Positive kernels for the spin-½ chain with XX couplings (1/r)(3/4)^(r − 1) and a transverse field

Each site n ∈ ℤ has a spin Sₙ of length ½ (ħ = 1), and

H = Σₙ Σᵣ J(r) (SˣₙSˣₙ₊ᵣ + SʸₙSʸₙ₊ᵣ) + Σₙ [−0.5 Sᶻₙ],

with J(r) = (1/r)(3/4)^(r − 1) for every r ≥ 1. Bound the ground-state energy per site, e, with no cut-off on the range.

Bounds are rounded outwards (lower ones down, upper ones up), and each term of a lower bound, such as the self-energy, is rounded down. Gaps and percentages come from the printed numbers.

For a block of ℓ adjacent spins with total spin T, let Q(ℓ) = (Tˣ)² + (Tʸ)² ≥ 0. Summed over positions, it holds each pair at distance r < ℓ with weight 2(ℓ − r), and each [(Sˣₙ)² + (Sʸₙ)²] with weight ℓ. Since J = 1, 3/8, 3/16, 27/256, 81/1280, 81/2048, … is convex, the numbers a(ℓ) = [J(ℓ − 1) − 2J(ℓ) + J(ℓ + 1)]/2 are positive: a(4) = 51/2560, a(5) ≈ 0.00923, a(6) ≈ 0.00480, a(7) ≈ 0.00269, …. Per site, the sum of a(ℓ)Q(ℓ) over ℓ ≥ 4 is ½G(0) [(Sˣₙ)² + (Sʸₙ)²] + Σᵣ G(r) [SˣₙSˣₙ₊ᵣ + SʸₙSʸₙ₊ᵣ], where G equals J for r ≥ 3 and continues inwards along a straight line, G(2) = 69/256, G(1) = 45/128 and G(0) = 111/256. G is called a positive kernel because this operator is nonnegative. Odd blocks have half-integer spin and Q ≥ 1/2, so it is even at least (1/2)[a(5) + a(7) + …] ≥ 0.0068.

Taking that operator out of H leaves J − G = 83/128 at r = 1 and 27/256 at r = 2, the short-range terms, and the self-energy −(111/512) [(Sˣₙ)² + (Sʸₙ)²] = −111/1024. Apart from that constant, this is the sum of the translates of

K = (83/256) (Sˣ₁Sˣ₂ + Sʸ₁Sʸ₂ + Sˣ₂Sˣ₃ + Sʸ₂Sʸ₃) + (27/256) (Sˣ₁Sˣ₃ + Sʸ₁Sʸ₃) − (1/6) (Sᶻ₁ + Sᶻ₂ + Sᶻ₃),

and so at least K's lowest level per site. The sectors of K begin at 0.25 for total Sᶻ = −3/2 (1 state), −0.121 for −½ (3), −0.28773 for ½ (3) and −0.25 for 3/2 (1). So e ≥ −0.2878 − 0.1084 + 0.0068 = −0.3894.

A matrix-product state of bond dimension 24, with blocks of over 49 spins bounded piecewise by Cauchy–Schwarz, gives e ≤ −0.3068. It has ⟨Q(4)⟩ = 0.82, ⟨Q(5)⟩ = 1.10, ⟨Q(6)⟩ = 1.18, ⟨Q(7)⟩ = 1.43 and ⟨Q(12)⟩ = 2.23. Its Σ a(ℓ)[⟨Q(ℓ)⟩ − min Q(ℓ)] over 4 ≤ ℓ ≤ 49 is 0.037, which is 45% of the gap from −0.3068 down to −0.3894.

Using only blocks with ℓ ≥ 6 gives G(0), …, G(4) ≈ 0.1819, 0.1582, 0.1345, 0.1107, 0.0870, so J − G ≈ 0.8418, 0.2405, 0.0768, 0.0185. Sharing each remaining term unevenly among its copies on five spins gives

K = 0.14 (Sˣ₁Sˣ₂ + Sʸ₁Sʸ₂) + 0.2809 (Sˣ₂Sˣ₃ + Sʸ₂Sʸ₃) + 0.2809 (Sˣ₃Sˣ₄ + Sʸ₃Sʸ₄) + 0.14 (Sˣ₄Sˣ₅ + Sʸ₄Sʸ₅) + 0.07 (Sˣ₁Sˣ₃ + Sʸ₁Sʸ₃) + 0.1005 (Sˣ₂Sˣ₄ + Sʸ₂Sʸ₄) + 0.07 (Sˣ₃Sˣ₅ + Sʸ₃Sʸ₅) + 0.0384 (Sˣ₁Sˣ₄ + Sʸ₁Sʸ₄) + 0.0384 (Sˣ₂Sˣ₅ + Sʸ₂Sʸ₅) + 0.0185 (Sˣ₁Sˣ₅ + Sʸ₁Sʸ₅) − 0.03 Sᶻ₁ − 0.14 Sᶻ₂ − 0.16 Sᶻ₃ − 0.14 Sᶻ₄ − 0.03 Sᶻ₅.

The lowest sectors of K begin at −0.250 for total Sᶻ = −½, −0.28574 for ½, −0.28568 for 3/2 and −0.25 for 5/2. So e ≥ −0.2858 − 0.0455 (self-energy) + 0.0021 (odd blocks) − 0.0001 (rounding of the couplings) = −0.3293.

Below, couplings that fit in a cluster are bounded by minimizing over density matrices with equal left and right marginals. The longer ones are each set to their least value, −0.5 J(r), or absorbed in a kernel that equals J at those distances. It is the straight line, or an optimized one that may hold any squares of weighted sums of 25 adjacent spins and reweight the odd blocks. A gap is the distance to −0.3068 as a fraction of |e| ≈ 0.3068.

spins | ΣJ beyond the cluster | bond by bond | gap | straight line | gap | optimized | gap | its time
3 | 0.47 | −0.557 | 82% | −0.366 | 19% | −0.359 | 17% | 0.1 s
4 | 0.29 | −0.480 | 56% | −0.343 | 12% | −0.335 | 9.2% | 0.1 s
5 | 0.18 | −0.399 | 30% | −0.329 | 7.2% | −0.323 | 5.3% | 0.2 s
6 | 0.12 | −0.381 | 24% | −0.324 | 5.6% | −0.321 | 4.6% | 0.2 s
7 | 0.078 | −0.347 | 13% | −0.319 | 4.0% | −0.3150 | 2.7% | 0.4 s
8 | 0.052 | −0.340 | 11% | −0.3148 | 2.6% | −0.3131 | 2.1% | 2 s

Altogether −0.3131 ≤ e ≤ −0.3068. The lower bound comes from the table's optimized entry for eight spins, by a separate certificate that is not printed. On eight spins the optimized kernel leaves a gap of 0.0063, 5.3 times smaller than the 0.0332 from bounding far bonds one by one. The kernels there, and the uncertified means of SˣₙSˣₙ₊ᵣ + SʸₙSʸₙ₊ᵣ, are:

r | J | straight-line G | optimized G | mean with the optimized G | in the trial state
0 | – | 0.061 | 0.035 | – | –
1 | 1.0 | 0.056 | 0.028 | −0.282 | −0.271
2 | 0.38 | 0.050 | 0.020 | 0.184 | 0.174
3 | 0.19 | 0.044 | 0.014 | −0.138 | −0.124
4 | 0.11 | 0.039 | 0.012 | 0.138 | 0.108
5 | 0.063 | 0.033 | 0.012 | −0.137 | −0.095
6 | 0.040 | 0.028 | 0.015 | 0.141 | 0.083
7 | 0.025 | 0.022 | 0.018 | −0.197 | −0.076